Relaxation of a shock in a biased exclusion process with up to 3 particles a site

A particle hops from a site with a to a neighbour with b at rate u(a)v(b) times 16/17 to the right and 1/17 to the left, where u(1…3) = 1, 1, 3 and v(0…2) = 3, 3, 2. Detailed balance makes minus the generator similar to a symmetric H = Σhᵢ on the infinite chain. Bound Δ, the infimum of its positive spectrum over finite changes to the empty chain, the full chain and the kink that is empty on the left and full on the right.

All bounds are rounded outwards (lower ones down, upper ones up). The percentage width comes from the printed bounds, as does the percentage after “at least”, which is rounded down.

By occupations, minus the generator has these nonzero blocks on one bond:
01 10: [[3,−3], [−48,48]]/17, eigenvalues 0, 3
02 11 20: [[3,−3,0], [−48,51,−3], [0,−48,48]]/17, eigenvalues 0, 39/17, 63/17
03 12 21 30: [[9,−9,0,0], [−32,35,−3,0], [0,−48,50,−2], [0,0,−144,144]]/17, characteristic polynomial x(289x³ − 4046x² + 15331x − 16902), eigenvalues 0, 2.04, 3.31, 8.65
13 22 31: [[9,−9,0], [−32,34,−2], [0,−144,144]]/17, characteristic polynomial x(289x² − 3179x + 5922), eigenvalues 0, 2.38, 8.62
23 32: [[6,−6], [−96,96]]/17, eigenvalues 0, 6
The largest eigenvalue of any block is at most 87/10. The slowest blocks on two bonds are
001 010 100: [[3,−3,0], [−48,51,−3], [0,−48,48]]/17, eigenvalues 0, 39/17, 63/17
002 011 020 101 110 200: [[3,−3,0,0,0,0], [−48,54,−3,−3,0,0], [0,−48,51,0,−3,0], [0,−48,0,51,−3,0], [0,0,−48,−48,99,−3], [0,0,0,0,−48,48]]/17, characteristic polynomial x(x − 3)(289x² − 1734x + 2313)(289x² − 2601x + 4914), eigenvalues 0, (51 − 12√2)/17, 2.70, 3, (51 + 12√2)/17, …
3 particles: eigenvalues 0, 1.83, 2.63, 2.97, 3.56, …
4 particles: eigenvalues 0, 2.27, 2.57, 3.21, 3.92, …
5 particles: eigenvalues 0, 2.13, 3.39, 3.80, 4.58, …
6 particles: eigenvalues 0, 1.80, 3.05, 4.20, 6.78, …
133 223 232 313 322 331: [[9,−9,0,0,0,0], [−32,40,−6,−2,0,0], [0,−96,102,0,−6,0], [0,−144,0,153,−9,0], [0,0,−96,−32,130,−2], [0,0,0,0,−144,144]]/17, eigenvalues 0, 2.19, 5.52, 7.47, 8.77, …

Upper bounds. A lone particle or hole has the band w(1 − (8/17)cos k), with w = 3 or 6, so Δ ≤ 27/17. A kink's sector has exactly one zero mode, so by min–max the second level of any truncation is at least Δ. The configurations …0033…, …001233…, …0010233…, …002133…, …0013233… give [[9,−9,0,0,0], [−32,44,−3,−3,−6], [0,−48,60,0,0], [0,−48,0,62,0], [0,−96,0,0,114]]/17, whose lowest level is about 0.0269 and whose second is at most 2.11. A droplet, a few particles in the empty chain or holes in the full one, has no zero mode, so its first level counts. It is taken up to translation, at k = 0. Keeping more and more configurations:
sector of | configurations kept | Δ ≤ | seconds, including any abandoned larger truncations
…0033… | 5, 22, 198 | 2.11, 1.628, 1.5516 | 0.8
…00133… | 7, 27, 232 | 2.33, 2.01, 1.70 | 0.7
…00233… | 7, 27, 232 | 2.54, 1.83, 1.66 | 0.7
…00200… | 3, 5, 9, 15, 31 | 2.36, 2.34, 2.34, 2.34, 2.34 | 0.04
…00300… | 6, 15, 45, 120, 496 | 3.75, 3.60, 3.58, 3.58, 3.58 | 1
…003100… | 10, 31, 122, 441 | 4.30, 4.16, 4.14, 4.14 | 1
…33133… | 3, 5, 9, 15, 31 | 5.59, 5.37, 5.35, 5.35, 5.35 | 0.04
…33033… | 6, 15, 45, 120, 496 | 6.91, 6.59, 6.58, 6.58, 6.58 | 0.9
…330233… | 10, 31, 122, 441 | 7.64, 7.31, 7.28, 7.28 | 1

Lower bounds. Let εₘ be the least nonzero level of m consecutive terms with open ends. Terms more than 1 apart commute, so their products are ≥ 0, and ‖h‖ ≤ 8.7. Squaring the block and adding its translates, as Knabe did, then gives Δ ≥ (mεₘ − 8.7)/(m − 1), which no length below makes positive. Gosset and Mozgunov's weights j(m + 1 − j) on the terms give (35/32)(ε₅ − 87/70) at m = 5. More flexibly, a semidefinite program makes Σᵢⱼhᵢhⱼ/(m − |i − j|) − γΣhᵢ/m + Y⊗1 − 1⊗Y ≥ 0 on the block, where Y acts on the excited states of m − 1 terms, within each class of strings that they connect. Over all translates Y cancels and only distant products are missing, so H² ≥ γH and Δ ≥ γ.
m | largest matrix | εₘ ≥ | particles in it | Gosset–Mozgunov | unknowns in Y | γ | seconds
2 | 12 | 1.802 | 6 | none | 14 | 1.527 | 0.04
3 | 44 | 1.655 | 6 | none | 258 | 1.5454 | 0.2
4 | 155 | 1.607 | 6 | none | 3918 | 1.5471 | 18
5 | 580 | 1.586 | 6 | 0.375 | – | not run | 1

What mattered at m = 3. Each version of that inequality is limited by a worst block state (uncertified), whose products at distance 0, 1, … add up to about the best γ, in units of its energy. With Y = 0 it has 14, 76, 10% of its energy on successive terms, whereas Y forces equal shares.
version | % of its energy in the leading parts of h, by particles n on the bond | products by distance | γ
Y = 0 | n = 3: 70, n = 1: 12, n = 5: 8, n = 4: 7, the rest: 3 | 2.511, −1.239, 0.004 | 1.27
no products beyond distance 1 | n = 3: 51, n = 1: 39, n = 5: 4, n = 4: 4, the rest: 2 | 2.610, −1.070 | 1.540
full | n = 3: 50, n = 1: 40, n = 4: 4, n = 5: 4, the rest: 2 | 2.614, −1.070, 0.002 | 1.5454

So 1.5471 ≤ Δ ≤ 1.5516, a width of 0.29% of the upper bound. The sector of …0033… therefore has a level at least 2.3% below the lone particle's and hole's bands.